A rational local energy for a sum of exponentials

(a) A particle in three dimensions has H = −∇² + V with V = −60e^(−2r) + 4e^(−3r) (ħ²/2m = 1). E₀ is its lowest energy. Bound E₀ by Barta's inequality, with a polynomial factor in the positive function, and by a trial state.
(b) As in (a), with V = −60e^(−2r) + 6e^(−3r).

Bounds are rounded outwards (lower ones down, upper ones up). Gaps and percentages come from the rounded numbers as printed.

(a) The ground state has no node, so work among s states. On u = rψ, with u(0) = 0, H acts as −u″ + Vu. Put z = 1 − e^(−r) ∈ (0, 1), so that z′ = 1 − z and V = −56 + 108z − 48z² − 4z³.

If u > 0 and U = Hu/u, the energy of any gu is ∫u²(g′² + Ug²), so E₀ ≥ inf U.

Take u = φ = z e^(−3r). Then
  u′/φ = 1/z − 4
  u″/φ = 16 − 7/z
  U = 7/z − 72 + 108z − 48z² − 4z³
  z(U + 83/4) = 7 − 205z/4 + 108z² − 48z³ − 4z⁴ = (z − 3/10)²[(1 − z)(272/5 + 4z) + 1161/50] + (71/200)(z − 1/5)² + 29z²/200 ≥ 0
so E₀ ≥ −83/4 = −20.75.

Take u = (1 + 4z)φ with φ = z e^(−7r/2). Then
  u′/φ = 1/z + 7/2 − 22z
  u″/φ = 121z − 239/4
  U = (15/4 − 237z + 384z² − 196z³ − 16z⁴)/(1 + 4z)
  (1 + 4z)(U + 53/3) = 257/12 − 499z/3 + 384z² − 196z³ − 16z⁴ = (z − 1/4)²[(1 − z)(220 + 16z) + 4679/408] + (21025/408)(z − 213/580)² ≥ 0
so E₀ ≥ −53/3 > −17.667.

Take u = (1 + 9z/2 + 17z²/4)φ with φ = z e^(−4r). Then
  u′/φ = 1/z + 4 − 57z/4 − 119z²/4
  u″/φ = −97/2 − 15z/4 + 833z²/4
  U = (−15/2 − 561z/4 − 33z²/4 + 239z³ − 222z⁴ − 17z⁵)/(1 + 9z/2 + 17z²/4)
  (4 + 18z + 17z²)(U + 169/10) = 188/5 − 1284z/5 + 2543z²/10 + 956z³ − 888z⁴ − 68z⁵ = (z − 1/4)²[(1 − z)(1963/4 + 990z + 68z²) + 194/5] + 32(z − 3/8)² + 1/320 + 247z/320 ≥ 0
so E₀ ≥ −169/10 = −16.9.

Upper bound. The mean energy of any trial state is at least E₀. The state u = z e^(−ar) has ⟨zⁿ⁺¹⟩/⟨zⁿ⟩ = (n + 3)/(2a + n + 3), and kinetic energy a(a + 1). So ⟨H⟩ = a(a + 1) − 56 + 324/(2a + 3) − 288/((a + 2)(2a + 3)) − 120/((a + 2)(2a + 3)(2a + 5)), which has a minimum near a = 2.53, and a = 5/2 gives E₀ ≤ 35/4 − 56 + 81/2 − 8 − 1/3 = −181/12 < −15.083.

A more flexible state does better. Take u = (1 + 7z)φ with φ = z e^(−4r), so that u′/φ = 1/z + 9 − 42z. Averaging over the normalized φ², ⟨zⁿ⁺¹⟩/⟨zⁿ⟩ = (n + 3)/(n + 11), so ⟨1/z²⟩ = 45, ⟨1/z⟩ = 5, ⟨z⟩ = 3/11, ⟨z²⟩ = 1/11, ⟨z³⟩ = 5/143, ⟨z⁴⟩ = 15/1001 and ⟨z⁵⟩ = 1/143. Then
  norm = ⟨1 + 14z + 49z²⟩ = 1 + 42/11 + 49/11 = 102/11
  kinetic = ⟨1/z² + 18/z − 3 − 756z + 1764z²⟩ = 45 + 90 − 3 − 2268/11 + 1764/11 = 948/11
  potential = ⟨−56 − 676z − 1280z² + 4616z³ − 2408z⁴ − 196z⁵⟩ = −56 − 2028/11 − 1280/11 + 23080/143 − 5160/143 − 196/143 = −33288/143
and E₀ ≤ (948/11 − 33288/143)/(102/11) = −3494/221 < −15.809.

So −16.900 ≤ E₀ ≤ −15.809, a gap of 6.9% of the binding energy. Numerically (uncertified) E₀ ≈ −15.8308. On the same scale the lower bounds −20.750, −17.667 and −16.900 miss it by 31%, 12% and 6.8%, and the upper bounds −15.083 and −15.809 by 4.7% and 0.14%.

(b) Put z = 1 − e^(−r) ∈ (0, 1), so that z′ = 1 − z and V = −54 + 102z − 42z² − 6z³.

Take u = φ = z e^(−3r). Then
  u′/φ = 1/z − 4
  u″/φ = 16 − 7/z
  U = 7/z − 70 + 102z − 42z² − 6z³
  z(U + 188/9) = 7 − 442z/9 + 102z² − 42z³ − 6z⁴ = (z − 1/3)²[(1 − z)(52 + 6z) + 8] + 12(z − 1/6)² ≥ 0
so E₀ ≥ −188/9 > −20.889.

Take u = (1 + 4z)φ with φ = z e^(−7r/2). Then
  u′/φ = 1/z + 7/2 − 22z
  u″/φ = 121z − 239/4
  U = (23/4 − 235z + 366z² − 174z³ − 24z⁴)/(1 + 4z)
  (1 + 4z)(U + 101/6) = 271/12 − 503z/3 + 366z² − 174z³ − 24z⁴ = (z − 3/10)²[(1 − z)(1062/5 + 24z) + 868/25] + 8(z − 1/5)² + 169/7500 + 571z/750 ≥ 0
so E₀ ≥ −101/6 > −16.834.

Take u = (1 + 9z/2 + 5z²)φ with φ = z e^(−4r). Then
  u′/φ = 1/z + 4 − 12z − 35z²
  u″/φ = −44 − 33z + 245z²
  U = (−10 − 108z − 98z² + 315z³ − 237z⁴ − 30z⁵)/(1 + 9z/2 + 5z²)
  (1 + 2z)(2 + 5z)(U + 97/6) = 37/3 − 141z/2 − 103z²/3 + 630z³ − 474z⁴ − 60z⁵ = (z − 1/4)²[(1 − z)(729/4 + 564z + 60z²) + 139/24] + (223/384 − 65z/192) ≥ 0
so E₀ ≥ −97/6 > −16.167.

Upper bound. The state u = z e^(−ar) has ⟨zⁿ⁺¹⟩/⟨zⁿ⟩ = (n + 3)/(2a + n + 3), and kinetic energy a(a + 1). So ⟨H⟩ = a(a + 1) − 54 + 306/(2a + 3) − 252/((a + 2)(2a + 3)) − 180/((a + 2)(2a + 3)(2a + 5)), which has a minimum near a = 2.48, and a = 5/2 gives E₀ ≤ 35/4 − 54 + 153/4 − 7 − 1/2 = −29/2 = −14.5.

A more flexible state does better. Take u = (1 + 6z)φ with φ = z e^(−15r/4), so that u′/φ = 1/z + 29/4 − 69z/2. Averaging over the normalized φ², ⟨zⁿ⁺¹⟩/⟨zⁿ⟩ = 2(n + 3)/(2n + 21), so ⟨1/z²⟩ = 323/8, ⟨1/z⟩ = 19/4, ⟨z⟩ = 2/7, ⟨z²⟩ = 16/161, ⟨z³⟩ = 32/805, ⟨z⁴⟩ = 128/7245 and ⟨z⁵⟩ = 256/30015. Then
  norm = ⟨1 + 12z + 36z²⟩ = 1 + 24/7 + 576/161 = 1289/161
  kinetic = ⟨1/z² + 29/(2z) − 263/16 − 2001z/4 + 4761z²/4⟩ = 323/8 + 551/8 − 263/16 − 2001/14 + 828/7 = 7635/112
  potential = ⟨−54 − 546z − 762z² + 3162z³ − 1584z⁴ − 216z⁵⟩ = −54 − 156 − 12192/161 + 101184/805 − 22528/805 − 6144/3335 = −633182/3335
and E₀ ≤ (7635/112 − 633182/3335)/(1289/161) < −15.199.

So −16.167 ≤ E₀ ≤ −15.199, a gap of 6.4% of the binding energy. Numerically (uncertified) E₀ ≈ −15.2242. On the same scale the lower bounds −20.889, −16.834 and −16.167 miss it by 37%, 11% and 6.2%, and the upper bounds −14.500 and −15.199 by 4.8% and 0.17%.